The one-dimensional soft-Coulomb model of H₂

Two electrons on a continuous line repel by w(r) = 1/√(r² + 1), in atomic units. Fixed nuclei of charges 1 and 1 at x = −0.5 and 0.5 attract each with v(x) = −1/√((x + 0.5)² + 1) − 1/√((x − 0.5)² + 1). E is the lowest triplet, and E′ the second triplet. Nuclear repulsion is not included.

Bounds, including those on v and orbital energies, are rounded outwards (lower ones down, upper ones up). Gaps come from the printed numbers.

Cutting the line at ±21 with Neumann conditions can only lower E, and v ≥ −0.096 outside. With one or two electrons out there, their repulsion dropped and the rest bounded as below, the energy is at least −1.411 − 0.096 = −1.507 or −2 × 0.096 = −0.192. So a lower bound for |x| < 21 holds on the whole line, up to −1.507.

At the nuclei, v(0.5) = −1/√2 − 1 = −1.707. Inside the cuts, orbitals 1 to 8 have energies of at least −1.411, −0.794, −0.470, −0.311, −0.217, −0.162, −0.126, −0.104. Dropping w gives E ≥ −1.411 − 0.794 = −2.205.

A preliminary trial state gives E ≤ −1.77. Bazley's inequality w ≥ P[P(w + c)⁻¹P]⁻¹P − c holds for any projection P and shift c > 0. If P keeps the orbital products with energy under the cutoff −1.77 + c, all others stay at or above −1.77, and a finite matrix gives the bound. For the orbitals (1,2) alone, ⟨w⟩ ≈ 0.560 − 0.102 ≈ 0.458 would become 1/2.352 − 0.02 ≈ 0.405 at c = 0.02. The cutoff −1.75 keeps (1,2) and (1,3), where 1/(w + 0.02) ≈ [[2.352, 0], [0, 3.095]]. From unrounded entries and orbital energies, H becomes [[−1.7992, 0], [0, −1.5770]], which gives −1.800. The best trial state's main configurations in the first eight orbitals have these uncertified weights.
orbitals | energy | in that matrix's lowest state | in the best trial state (hard-wall orbitals)
(1,2) | −1.411 − 0.794 = −2.205 | 1.0000 | 0.9518
(1,4) | −1.411 − 0.311 = −1.722 | left out | 0.0315
(2,3) | −0.794 − 0.470 = −1.264 | left out | 0.0104
(1,6) | −1.411 − 0.162 = −1.573 | left out | 0.0019
(1,8) | −1.411 − 0.104 = −1.515 | left out | 0.0007
(2,5) | −0.794 − 0.217 = −1.011 | left out | 0.0007
all others | – | under 0.0005 | 0.0030

Rayleigh–Ritz with walls at ±21 gives upper bounds, and gaps are relative to w's effect, 0.430.
c | cutoff | Neumann states | lower | upper | gap | time
0.02 | −1.75 | 2 | −1.800 | −1.746 | 13% | 40 ms
0.2 | −1.57 | 5 | −1.787 | −1.760 | 6.3% | 40 ms
0.7 | −1.07 | 17 | −1.7774 | −1.7713 | 1.4% | 40 ms
1.5 | −0.27 | 61 | −1.7757 | −1.7742 | 0.35% | 60 ms
3 | 1.23 | 275 | −1.77532 | −1.77505 | 0.063% | 0.13 s
10 | 8.23 | 1262 | −1.7752442 | −1.7752395 | 0.0011% | 2.9 s
So −1.7752442 ≤ E ≤ −1.7752395. Removing one electron leaves H₂⁺ in [−1.41094, −1.41093], costing 0.3642995 to 0.3643142.

The same method encloses the other state.
state | bound without w (inside the cuts) | main orbitals and weight | lower | upper | minus E
second triplet | −1.881 | (1,3), 80% | −1.5749873 | −1.5749839 | [0.2002522, 0.2002603]

Moving the two nuclei gives:
distance | nuclear repulsion | that plus E | E′ − E
0.5 | w(0.5) = 0.8944 | [−0.91032, −0.91025] | [0.17974, 0.17983]
1 | w(1) = 0.70710678 | [−1.0681375, −1.0681327] | [0.2002522, 0.2002603]
1.5 | w(1.5) = 0.5547 | [−1.18229, −1.18224] | [0.22986, 0.22993]
2.5 | w(2.5) = 0.3714 | [−1.28913, −1.28910] | [0.29491, 0.29501]
The total falls at each step outwards.